Relaxation rate of a facilitated spin chain

In equilibrium the sites of an infinite chain independently hold 0 or 1, with probabilities 1/5 and 4/5. Site i is redrawn at rate 1 if at least one of the sets {i − 1, i + 3}, {i − 1, i + 1, i + 2} and {i + 1, i + 2, i + 3} holds only 1's, and is frozen otherwise. Bound the generator's gap Δ.

All bounds are rounded outwards (lower ones down, upper ones up). The percentage width comes from the printed bounds, as does the percentage after “at least”, which is rounded down.

Minus the generator is H = Σhᵢ, where hᵢ = g(1 − average over site i), and the rate g depends on the context, which is written with a dot for that site. A site with 111 on its right is always mobile, so that string can spread to free any site, and only constants are invariant.

On 2 free sites (in parentheses) between fixed ones, the nonzero blocks of H are
0(00,01,10,11)111 (and 2 more with this spectrum): [[4,−4,0,0], [−1,5,0,−4], [0,0,4,−4], [0,−1,−1,2]]/5, characteristic polynomial x(x − 1)(5x² − 10x + 4), eigenvalues 0, (5 − √5)/5, 1, (5 + √5)/5
0(01,10,11)110 (and 1 more with this spectrum): [[4,0,−4], [0,4,−4], [−1,−1,2]]/5, eigenvalues 0, 4/5, 6/5
0(10,11)001 (and 6 more with this spectrum): [[4,−4], [−1,1]]/5, eigenvalues 0, 1
1(00,01,10,11)111: [[8,−4,−4,0], [−1,5,0,−4], [−1,0,5,−4], [0,−1,−1,2]]/5, eigenvalues 0, 1 (×2), 2

On 3 free sites, the slowest blocks of H are
0(000,001,010,011,100,101,110,111)111: [[4,−4,0,0,0,0,0,0], [−1,5,0,−4,0,0,0,0], [0,0,4,−4,0,0,0,0], [0,−1,−1,6,0,0,0,−4], [0,0,0,0,8,−4,−4,0], [0,0,0,0,−1,5,0,−4], [0,0,0,0,−1,0,5,−4], [0,0,0,−1,0,−1,−1,3]]/5, characteristic polynomial x(x − 1)²(625x⁵ − 3750x⁴ + 8375x³ − 8550x² + 3916x − 640), eigenvalues 0, 0.381, 0.623, 1 (×2), 1.21, …
1(000,001,010,011,100,101,110,111)110: [[4,0,0,0,−4,0,0,0], [0,8,0,−4,0,−4,0,0], [0,0,8,−4,0,0,−4,0], [0,−1,−1,6,0,0,0,−4], [−1,0,0,0,5,0,−4,0], [0,−1,0,0,0,5,0,−4], [0,0,−1,0,−1,0,6,−4], [0,0,0,−1,0,−1,−1,3]]/5, characteristic polynomial x(x − 1)(625x⁶ − 5000x⁵ + 15975x⁴ − 25940x³ + 22400x² − 9640x + 1584), eigenvalues 0, 0.420, 0.852, 1, 1.14, …

Upper bounds. A test function Σₓe^(ikx)uₓ gives Δ ≤ f/S, its Dirichlet form over its variance, per site. Below, [w] is 1 where the string w occurs and 0 elsewhere. For u = [000000] at k = 0, f sums probability × rate × |change|² over one direction of each move that contributes: 00000(1→0)111 256/1953125 × 1/5 × 1. S is the Fourier sum of the covariances at all distances, and both come from unrounded values. The best few distinct bounds from each length of string, with k the best multiple of π/2 or π/3 for each u:
u | mean | covariance at distance 0, 1, … | k | S | f | Δ ≤
[0] | 1/5 | 4/25 | 0 | 4/25 | 2112/15625 | 528/625
[00] | 1/25 | 24/625, 4/625 | 0 | 32/625 | 576/15625 | 18/25
[01] | 4/25 | 84/625, −16/625 | π | 116/625 | 512/3125 | 128/145
[000] | 1/125 | 124/15625, 24/15625, 4/15625 | 0 | 36/3125 | 576/78125 | 16/25
[101] | 16/125 | 0.112, −256/15625, 64/15625 | π | 2384/15625 | 9984/78125 | 624/745
[0000] | 1/625 | 0.00160, 0.000317, 24/390625, 4/390625 | 0 | 928/390625 | 256/390625 | 8/29
[00000] | 1/3125 | 0.000320, 0.0000639, 0.0000127, 2.46×10⁻⁶, … | 0 | 0.000479 | 0.000131 | 0.274
[000000] | 1/15625 | 0.0000640, 0.0000128, 2.56×10⁻⁶, 5.08×10⁻⁷, … | 0 | 23424/244140625 | 256/9765625 | 50/183
Optimizing u on 2, 3, 7, 9 sites (2, 4, 64, 256 parameters, 0.4 s) gives Δ ≤ 0.684, 0.555, 0.179, 0.161 at k = 0.

Lower bounds. Let εₘ be the least nonzero level of m consecutive terms with the worst fixed boundary. Terms more than 3 apart commute, so their products are ≥ 0, and ‖h‖ ≤ 1. Squaring the block and adding its translates, as Knabe did, then gives Δ ≥ (mεₘ − 3²)/(m − 3), which no length below makes positive. More flexibly, a semidefinite program makes Σᵢⱼhᵢhⱼ/(m − |i − j|) − γΣhᵢ/m + Y⊗1 − 1⊗Y ≥ 0 on the block, where Y acts on the excited states of m − 1 terms, within each class of strings that they connect. Over all translates Y cancels and only distant products are missing, so H² ≥ γH and Δ ≥ γ.
m | largest matrix | εₘ ≥ | that boundary | unknowns in Y | γ | seconds
4 | 16 | 0.2798 | 0…111 | 179 | fails (≈ −0.043) | 0.1
5 | 32 | 0.2266 | 0…111 | 833 | 0.113 | 0.8
6 | 64 | 0.1982 | 0…111 | 3585 | 0.126 | 16
7 | 128 | 0.1813 | 0…111 | – | not run | 0.2
8 | 256 | 0.1704 | 0…111 | – | not run | 0.8

What mattered at m = 5. Each version of that inequality is limited by a worst block state (uncertified), whose products at distance 0, 1, … add up to about the best γ, in units of its energy. With Y = 0 it has 32, 29, 6, 17, 16% of its energy on successive terms, whereas Y forces equal shares.
version | % of its energy in the leading contexts | products by distance | γ
Y = 0 | 0·111: 63, 1·110: 16, 1·111: 14, 1·011: 6, the rest: 1 | 1.000, −0.326, −0.186, −0.852, 0.005 | none
no products beyond distance 3 | 0·111: 48, 1·011: 21, 1·001: 14, 1·110: 11, the rest: 6 | 1.0000, −0.5061, −0.0381, −0.4001 | 0.0556
full | 0·111: 78, 1·111: 6, 1·110: 6, 1·011: 5, the rest: 5 | 1.000, −0.496, −0.088, −0.316, 0.014 | 0.113

So 0.126 ≤ Δ ≤ 0.161, a width of 22% of the upper bound. The level ε₈ exceeds Δ by at least 5.8%.